A moment bootstrap for the Kondo–Heisenberg model on the two-leg ladder at n = 1

Spin-½ electrons move on an infinite one-dimensional lattice with sites A and B in each cell. Each site i also has a localized spin ½, labelled i′. Each cell's bonds, with the far end's cell offset in brackets, are of two types:
  α (legs): A–A(1), B–B(1)
  β (rungs): A–B
Each site has three bonds.

  H = Σ_bonds [−t T_ij + J′ S_i′·S_j′] + Σ_sites J_K S_i·S_i′,

with T_ij = Σ_σ (c†_iσ c_jσ + h.c.), q_i = n_i − 1 and S_i the spin at i. Here t = 1, J′ = 0.2 and J_K = 1.5. There is n = 1 electron per site, and e is the ground-state energy per site. Which families of operators raise the lower bound on e most?

Bounds on e are rounded outwards (lower ones down, upper ones up). Gaps and percentages come from the rounded bounds.

For any operators O_a, the matrix ⟨O_a† O_b⟩ is positive semidefinite. The expectation values (moments) of a ground state averaged over the symmetries of H, particle–hole included, obey this. So the least energy of all symmetric moments that do, and that have the given density, is a lower bound, which a sum of squares certifies. Sites are named by position, so B1 is site B of cell 1. The equation of motion
  [c↑(A1), H] = −[c↑(A0) + c↑(B1) + c↑(A2)] + 0.75(S(A1′)·σ c(A1))↑
suggests which O to try, with σ the Pauli matrices.

Positive density matrices on single bonds, kept throughout, give e ≥ −3.3063. At that optimum the amplitudes g = ⟨c†_i↑ c_j↑⟩ around the unprimed orbital of a site have Σg² = 3 × 0.4847² ≈ 0.705, above Pauli's limit ⟨n↑⟩(1 − ⟨n↑⟩) = 0.500 × 0.500 ≈ 0.250. Operators are taken from windows: those of radius 0 to 5, counted in bonds, around the site A0 hold 1, 4, 8, 12, 16 and 20 sites. Taking as O every c_i and c†_i in the largest window gives −2.4110. That optimum has Σg² = 3 × 0.237² ≈ 0.169. The orbital is empty, spin up, spin down or doubly occupied with probabilities 0.070, 0.430, 0.430 and 0.070, for which Cauchy–Schwarz allows 0.430(√0.070 + √0.070)² ≈ 0.120, so no state has these moments. Adding b_iσ = (2n_i,−σ − 1)c_iσ and S_i′ c_i gives −1.9599. With windows of radius 0, 1, 2, 3 and 5 this bound is −3.3063, −2.1182, −1.9759, −1.9613 and −1.9599.

Upper bounds come from trial states. Uncorrelated sites, filled at random so as to minimize just the on-site terms, have energy −1.125. A Fermi sea among frozen local spins (hardly any net spin) gives e ≤ −1.5950. Matrix-product states of bond dimension 16, 40 and 100 give e ≤ −1.6928, −1.7773 and −1.8024. A gap is the distance from a lower bound to −1.8024, relative to the energy −1.125 + 1.8024 = 0.6774 gained over the uncorrelated sites.

Each round now tries every remaining family and keeps the best. One-site operators fill the window of radius 3, and the others that of radius 2, which has 9 bonds. Here a pair i, j is a bond; a triple i, j, k is any three connected sites; l is two bonds from i. Adjoints and all spin components are included, and an index may be primed. A ground state also has ⟨[H, O]⟩ = 0, which is tried for number-conserving O of low degree whose equation needs no new moments. Trials above a size limit were skipped. Each entry is the rise of the rounded lower bound, in percent of the distance 0.1575 from −1.9599 to the upper bound, and 0 stands for anything under 0.05.
family | new moments at first | round 1 | round 2 | round 3 | round 4
{n_i, n_i², S_i S_i′, S_i, c†_i c_j} | 166 | 14.9 | 0 | 0 | 0
{c_i c_i, c_i c_j} | 32 | 0.3 | 0 | 0 | 0
q_i c_j | 71 | 0.8 | 1.2 | 0.3 | not tried
S_i c_j | 256 | 27.8 | kept | kept | kept
c†_i c_j c_j | 70 | 0.7 | 1.1 | 0.3 | not tried
S_i b_j | 256 | 9.0 | 6.3 | 1.3 | kept
c†_i c_j c_k | 603 | 0.3 | 3.6 | not tried | not tried
c_i c_l | 34 | 0 | 0 | 0 | 0
S_i c_l | 356 | 2.8 | 24.4 | kept | kept
⟨[H, O]⟩ = 0 | 0 | no equations | 0 | 0.1 | 0.1
Once S_i c_j is in, the gain from S_i c_l grows from 2.8% to 24.4%. Once S_i c_j is in, the gain from c†_i c_j c_k grows from 0.3% to 3.6%. Most of what {n_i, n_i², S_i S_i′, S_i, c†_i c_j} offered in round 1 is also supplied by S_i c_j. Most of what S_i b_j offered in round 2 is also supplied by S_i c_l.

In the ladder each row adds to those above it. The last columns are some uncertified means at one optimum. Sums and limits use their unrounded values.
added | moments | largest matrix | seconds for this solve alone | lower bound | gap | S_i·S_i′ | T_ij on α | S_i′·S_j′ on α | T_ij on β | S_i′·S_j′ on β | Σg² | its Cauchy–Schwarz limit
bonds only | 48 | 10 | <0.1 | −3.3063 | 222% | −0.122 | 1.939 | −0.720 | 1.939 | −0.720 | 0.705 | 0.249
c_i | 56 | 20 | <0.1 | −2.4110 | 90% | −0.601 | 0.948 | −0.292 | 0.948 | −0.292 | 0.169 | 0.120
{b_i, S_i′ c_i} | 108 | 60 | <0.1 | −1.9599 | 23% | −0.395 | 0.865 | −0.521 | 0.692 | −0.525 | 0.124 | 0.207
S_i c_j | 364 | 96 | 0.4 | −1.9161 | 17% | −0.383 | 0.870 | −0.426 | 0.693 | −0.404 | 0.125 | 0.217
S_i c_l | 828 | 136 | 1 | −1.8777 | 11% | −0.359 | 0.886 | −0.400 | 0.675 | −0.360 | 0.127 | 0.222
S_i b_j | 1436 | 172 | 3 | −1.8757 | 11% | −0.355 | 0.888 | −0.397 | 0.678 | −0.362 | 0.127 | 0.223
⟨[H, O]⟩ = 0 | 1436 | 172 | 3 | −1.8755 | 11% | −0.361 | 0.878 | −0.392 | 0.683 | −0.360 | 0.126 | 0.221
A spin with three neighbours has Σ_j S_i·S_j ≥ −1.25. In the row '{b_i, S_i′ c_i}', the unprimed orbital of a site holds a spin with probability 0.708, which allows −0.885, yet the sum is −0.910. The later rows respect this to 0.01 on that orbital.

From the bound −1.8755 after round 4, leaving out {b_i, S_i′ c_i} costs 0.2506; c_i costs 0.0742; S_i c_j costs 0.0555; S_i c_l costs 0.0303; S_i b_j costs 0.0020; ⟨[H, O]⟩ = 0 costs 0.0002.

The gap 0.0731 of the best bound splits among the terms of H by the difference of their uncertified means:
term | coefficient per site | mean in the bound | in the best trial state | part of the gap
S_i·S_i′ | 1.5 | −0.361 | −0.408 | −0.071
T_ij on α bonds | −1 | 0.878 | 0.789 | 0.089
S_i′·S_j′ on α bonds | 0.2 | −0.392 | −0.229 | 0.033
T_ij on β bonds | −0.5 | 0.683 | 0.667 | 0.008
S_i′·S_j′ on β bonds | 0.1 | −0.360 | −0.218 | 0.014

Result: −1.8755 ≤ e ≤ −1.8024, a gap of 11%. The best mean-field energy found, −1.5950, is too high by 0.2074 to 0.2805.